A one-dimensional cluster A₃B₂ with contact forces

The real line holds three bosons A of mass 1 and two bosons B of mass 3. H = Σpᵢ²/2mᵢ + Σgᵢⱼδ(xᵢ − xⱼ) over ten pairs (ħ = 1), where g(AA) = −2, g(AB) = −3 and g(BB) = 1. Is A₃B₂ stable, and where is the bottom E of its spectrum?

Decimal bounds, including those on the margin of stability, are rounded outwards (lower ones down, upper ones up). Percentages come from the printed bounds.

A pair of reduced mass μ has the cusp exp(−κ|x|), with κ = −μg: κ(AA) = 2 × 1/2 = 1, κ(AB) = 3 × 3/4 = 9/4 and κ(BB) = −1 × 3/2 = −3/2. So A₂ is bound at −½ × 1 × 2 = −1 and AB is bound at −½ × 9/4 × 3 = −27/8.

Hall–Post: the internal kinetic energy is the sum of the pairs' relative ones with weights (mᵢ + mⱼ)/9, and each weight divides that pair's energy. Dropping the BB repulsion leaves E ≥ −3 × 1/(2/9) − 6 × (27/8)/(4/9) = −945/16 = −59.0625.

Barta: E is at least the least Hψ/ψ of any positive ψ. The product ψ of the ten cusps cancels every δ, and decays in each gap at the rate a = Σκ of the pairs spanning it. With vᵢ = −∂ᵢ ln ψ/mᵢ, the six orderings up to reflection have
ordering | a | v | Hψ/ψ = −Σ½mv² | probability
AAABB | 13/2, 11, 27/2, 21/4 | −13/2, −9/2, −5/2, 11/4, 7/4 | −169/8 − 81/8 − 25/8 − 363/32 − 147/32 = −805/16 | 0.0992
AABAB | 13/2, 11, 29/4, 21/4 | −13/2, −9/2, 5/4, 2, 7/4 | −169/8 − 81/8 − 75/32 − 2 − 147/32 = −643/16 | 0.1847
AABBA | 13/2, 11, 29/4, 13/2 | −13/2, −9/2, 5/4, 1/4, 13/2 | −169/8 − 81/8 − 75/32 − 3/32 − 169/8 = −877/16 | 0.1492
ABAAB | 13/2, 29/4, 29/4, 21/4 | −13/2, −1/4, 0, 2, 7/4 | −169/8 − 3/32 − 2 − 147/32 = −445/16 | 0.2802
ABABA | 13/2, 29/4, 29/4, 13/2 | −13/2, −1/4, 0, 1/4, 13/2 | −169/8 − 3/32 − 3/32 − 169/8 = −679/16 | 0.1132
BAAAB | 21/4, 29/4, 29/4, 21/4 | −7/4, −2, 0, 2, 7/4 | −147/32 − 2 − 2 − 147/32 = −211/16 | 0.1735
The least value, in AABBA, proves E ≥ −877/16 = −54.8125. The probabilities go as 1/Πa, halved for ABABA and BAAAB with no separate mirror image, and averaging with their unrounded values gives E ≤ −35.4761.

The v need not be a gradient. Squaring ∂ᵢ + mᵢvᵢ proves E ≥ −max Σ½mv² whenever the separation speeds of two neighbours, before and after their exchange, add up to at least −2g: 4 for AA, 6 for AB and −2 for BB. The optimum rounds to this, with v reversed and negated in mirror images.
ordering | v | Σ½mv²
AAABB | −5.94, −3.94, −1.94, 2.47, 1.47 | 39.6781
AABAB | −6.17, −4.17, 0.24, 1.83, 2.6 | 39.62975
AABBA | −5.69, −3.69, 1.17, 0.17, 5.4 | 39.6728
ABAAB | −6.21, −1.66, −0.07, 1.93, 3.1 | 39.69535
ABABA | −5.97, −1.14, 0, 1.14, 5.97 | 39.5397
BAAAB | −3.45, −2, 0, 2, 3.45 | 39.7075
In AABBA, for instance, AA has 2 × 2 = 4, AB has 4.86 + 1.14 = 6 with ABABA, BB has 2 × (−1) = −2 and BA has 5.23 + 0.77 = 6 with AABAB. Hence E ≥ −39.7075.

For an upper bound, let the rate in a gap depend freely on the two groups that it separates: a = 6 for A–A₂B₂, 7.4 for B–A₃B, 10.4 for A₂–AB₂, 9 for AB–A₂B and 13 for B₂–A₃.
ordering | probability | v | Σ½mv² | contacts Σga
AAABB | 0.1316 | −6, −4.4, −2.6, 28/15, 37/15 | 45.41 | −12 − 20.8 − 39 + 7.4 = −64.4
AABAB | 0.1900 | −6, −4.4, 7/15, 1.6, 37/15 | 38.41 | −12 − 31.2 − 27 − 22.2 = −92.4
AABBA | 0.2344 | −6, −4.4, 7/15, 1, 6 | 47.51 | −12 − 31.2 + 9 − 18 = −52.2
ABAAB | 0.2196 | −6, −1, 0, 1.6, 37/15 | 29.91 | −18 − 27 − 18 − 22.2 = −85.2
ABABA | 0.1354 | −6, −1, 0, 1, 6 | 39.00 | −18 − 27 − 27 − 18 = −90
BAAAB | 0.0890 | −37/15, −1.6, 0, 1.6, 37/15 | 20.81 | −22.2 − 18 − 18 − 22.2 = −80.4
The unrounded entries give E ≤ −38.2100, and sums of 3, 8 and 24 such functions, with identical particles told apart and then symmetrized, give −38.5763, −38.7113 and −38.7517 (7.8 s).

Against E ≤ −38.7517, relative gaps are 52% for Hall–Post, 41% for Barta and 2.3% for the unrounded v, whose bound is −39.6527 (20 ms). Dropping the BB repulsion lowers that to −42.433. Uncertified, the optimum's multipliers (and the trial state) give probability 0.279 (0.241) to AABBA, 0.179 (0.207) to ABAAB and 0.193 (0.199) to AABAB, the trial state's three likeliest orderings, while ⟨δ⟩ is 2.86 (2.82) for AA, 3.58 (3.52) for AB and 2.33 (2.82) for BB.

The same bound on the fragments gives thresholds of at least −20.5908 for B + A₃B, at least −20.1374 for A + A₂B₂, at least −13.2808 for AB + A₂B, at least −8.3760 for A₂ + AB₂ and −4 for B₂ + A₃. So A₃B₂ is stable, by at least 18.1609, or about 47% of |E|.